Free energy of the Ising antiferromagnet in a field on the edge-decorated honeycomb lattice

The infinite edge-decorated honeycomb lattice has sites A to E in each cell (x,y). The bonds are A–B, A–C, A–E(0,−1), B–D(−1,0), C–D, D–E and their translates, where a bare letter means cell 0. Each site has a spin + or −, and δᵢⱼ is 1 for equal spins and 0 otherwise, while uᵢ is 1 for + and 0 for −. The Boltzmann weight has a factor (1/6)^δᵢⱼ for each bond and 2^uᵢ for each site. Up to a shift of the energy's zero, that is H = −ΣJσᵢσⱼ − hΣσᵢ with βJ = −0.896 and βh = 0.347. Z sums these weights on a box of N sites with free boundaries. Bound p = lim (ln Z)/N, which is −βf per site.

Bounds are rounded outwards (lower ones down, upper ones up). Gaps and percentages come from the printed numbers.

Give the states +, − independent probabilities (1/83, 82/83) on A and D; (61/62, 1/62) on B, C and E. By Gibbs–Bogoliubov, p is at least any state's entropy plus its mean log weight, here 0.07562 + 0.03335 ln(1/6) + 0.59514 ln 2, so p ≥ 0.4283.

Order the sites by y, then x, then letter, and write the weight as a product of one factor W per site, which depends on that site and on a few earlier ones, its shield. Summing over the last site turns its W into a number R(shield), and so on backwards, so each site multiplies Z by between min R and max R. Moving a positive factor from some sites in one W to their translates in another leaves p unchanged, and can make R more even. Each site is numbered 0, and its shield 1, 2, … is the first k of its list, but always includes those before the semicolon, with which it interacts.
A: E(0,−1); D(−1,0), E(1,−1), E(−1,0), E(2,−1), E(−2,0), E(3,−1), E(−3,0), E(4,−1)
B: A, D(−1,0);
C: A; E(1,−1), E(−1,0), E(2,−1), E(−2,0), E(3,−1), E(−3,0), E(4,−1), E(−4,0)
D: C; E(1,−1), E(−1,0), E(2,−1), E(−2,0), E(3,−1), E(−3,0), E(4,−1), E(−4,0)
E: D; E(−1,0), E(2,−1), E(1,−1), E(−2,0), E(3,−1), E(−3,0), E(4,−1), E(−4,0)

With nothing moved, only the sites that interact with site 0 matter.
A: W = (1/6)^δ₀₁ · 2^u₀, so R(+) = 1/3 + 1 = 4/3, R(−) = 2 + 1/6 = 13/6.
B: W = (1/6)^(δ₀₁ + δ₀₂) · 2^u₀, so R(++) = 1/18 + 1 = 19/18, R(+−) = R(−+) = 1/3 + 1/6 = 1/2, R(−−) = 2 + 1/36 = 73/36.
C: W = (1/6)^δ₀₁ · 2^u₀, so R(+) = 1/3 + 1 = 4/3, R(−) = 2 + 1/6 = 13/6.
D: W = (1/6)^δ₀₁ · 2^u₀, so R(+) = 1/3 + 1 = 4/3, R(−) = 2 + 1/6 = 13/6.
E: W = (1/6)^δ₀₁ · 2^u₀, so R(+) = 1/3 + 1 = 4/3, R(−) = 2 + 1/6 = 13/6.
Hence 4/3 × 1/2 × 4/3 × 4/3 × 4/3 ≤ e^(5p) ≤ 13/6 × 73/36 × 13/6 × 13/6 × 13/6, and 0.091 ≤ p ≤ 0.760.

At k = 1, move factors from 1 of A to 0 of E; 1 of B to 0 of A; 2 of B to 0 of D; 1 of C to 0 of A; 1 of D to 0 of C and 1 of E to 0 of D.
A: W = (1/6)^δ₀₁ · 2^u₀ · (6/7)^u₁ · (5/7)^u₀ · (4/7)^u₀, so R(+) = 40/343 + 6/7 = 334/343, R(−) = 40/49 + 1/6 = 289/294.
B: W = (1/6)^(δ₀₁ + δ₀₂) · 2^u₀ · (7/5)^(u₁ + u₂), so R(++) = 49/450 + 49/25 = 931/450, R(+−) = R(−+) = 7/15 + 7/30 = 7/10, R(−−) = 2 + 1/36 = 73/36.
C: W = (1/6)^δ₀₁ · 2^u₀ · (7/4)^u₁ · (7/6)^u₀, so R(+) = 49/72 + 7/4 = 175/72, R(−) = 7/3 + 1/6 = 5/2.
D: W = (1/6)^δ₀₁ · 2^u₀ · (5/7)^u₀ · (6/7)^u₁ · (4/7)^u₀, so R(+) = 40/343 + 6/7 = 334/343, R(−) = 40/49 + 1/6 = 289/294.
E: W = (1/6)^δ₀₁ · 2^u₀ · (7/6)^u₀ · (7/4)^u₁, so R(+) = 49/72 + 7/4 = 175/72, R(−) = 7/3 + 1/6 = 5/2.
Hence 334/343 × 7/10 × 175/72 × 334/343 × 175/72 ≤ e^(5p) ≤ 289/294 × 931/450 × 5/2 × 289/294 × 5/2, and 0.273 ≤ p ≤ 0.506.

At k = 2, move factors from 1,2 of A to 2,0 of D; 1,2 of B to 0,2 of A; 1,2 of D to 0,2 of C; 1 of B to 0 of A; 2 of B to 0 of D; 1 of C to 0 of A; 1 of D to 0 of C and 1 of E to 0 of D.
A: W = (1/6)^δ₀₁ · 2^u₀ · (29/14)^δ₁₂ · (26/9)^δ₀₂ · (8/11)^u₀ · (15/23)^u₀, so R(++) = 0.9461 + 2.0714 ≈ 3.018, R(+−) = 0.158 + 2.889 = 3.047, R(−+) = 2.740 + 0.167 = 2.907, R(−−) = 1.965 + 0.997 = 2.962.
B: W = (1/6)^(δ₀₁ + δ₀₂) · 2^u₀ · (9/26)^δ₁₂ · (11/8)^(u₁ + u₂), so R(++) = 0.0364 + 0.6544 = 0.6908, R(+−) = R(−+) = 0.4583 + 0.2292 = 0.6875, R(−−) = 0.6923 + 0.0096 = 0.7019.
C: W = (1/6)^δ₀₁ · 2^u₀ · (8/5)^δ₀₂ · (23/15)^u₁ · (17/16)^u₀, so R(++) = 0.869 + 1.533 = 2.402, R(+−) = 0.543 + 2.453 = 2.996, R(−+) = 3.400 + 0.167 = 3.567, R(−−) = 2.125 + 0.267 = 2.392.
D: W = (1/6)^δ₀₁ · 2^u₀ · (14/29)^δ₀₂ · (5/8)^δ₁₂ · (8/11)^u₀ · (16/17)^u₁ · (8/13)^u₀, so R(++) = 0.0424 + 0.5882 = 0.6306, R(+−) = 0.1404 + 0.4544 = 0.5948, R(−+) = 0.4321 + 0.1667 = 0.5988, R(−−) = 0.5594 + 0.0503 = 0.6097.
E: W = (1/6)^δ₀₁ · 2^u₀ · (13/8)^u₁, and R = 13/24 + 13/8 = 13/6 always.
Hence, rounding outwards, 2.907 × 0.6875 × 2.391 × 0.5947 × 13/6 ≤ e^(5p) ≤ 3.047 × 0.7020 × 3.567 × 0.6306 × 13/6, and 0.363 ≤ p ≤ 0.469.

Next, arbitrary moved factors are optimized for each side separately, the lower one by a local search. The upper bound is then the Markov entropy decomposition, which replaces the entropy per site by that of a site given its shield. Gaps are relative to Δ = p + 0.0353, the gain over uniformly random states, which is 0.479 at the midpoint of the best bounds.
k | shield states | p ≥ | p ≤ | gap/Δ | time
1 | 12 | 0.439 | 0.497 | 12% | 0.2 s
2 | 20 | 0.442 | 0.455 | 2.7% | 0.2 s
3 | 36 | 0.4430 | 0.4469 | 0.81% | 0.3 s
4 | 68 | 0.44335 | 0.44418 | 0.17% | 0.3 s
5 | 132 | 0.44339 | 0.44370 | 0.065% | 0.4 s
6 | 260 | 0.443421 | 0.443495 | 0.015% | 0.6 s
7 | 516 | 0.443424 | 0.443456 | 0.0067% | 1 s
8 | 1,028 | 0.4434273 | 0.4434351 | 0.0016% | 5 s
9 | 2,052 | 0.4434277 | 0.4434314 | 0.00077% | 23 s

The Bethe approximation, 0.44330, lies 0.027% of Δ below the best lower bound. At k = 7, the upper bound is 0.760 with nothing moved, 0.4961 with one-site factors, 0.443784 with pairs, 0.443465 with triples and 0.443456 with four-site factors, as with all factors.

The local distribution that attains the k = 9 upper bound has, uncertified, ⟨δᵢⱼ⟩ = 0.068 and ⟨uᵢ⟩ = 0.588, against 0.028 and 0.595 in the product state. With the weight 2^(uᵢ) changed to w^(uᵢ), the bounds on p are these.
w | product state ≥ | k = 7 ≥ | k = 7 ≤
5/4 | 0.149 | 0.17151 | 0.17206
3/2 | 0.257 | 0.27574 | 0.27590
5/3 | 0.320 | 0.336800 | 0.336879
2 | 0.428 | 0.443424 | 0.443456
5/2 | 0.561 | 0.575189 | 0.575202
3 | 0.670 | 0.6836703 | 0.6836765
5 | 0.978 | 0.9908519 | 0.9908534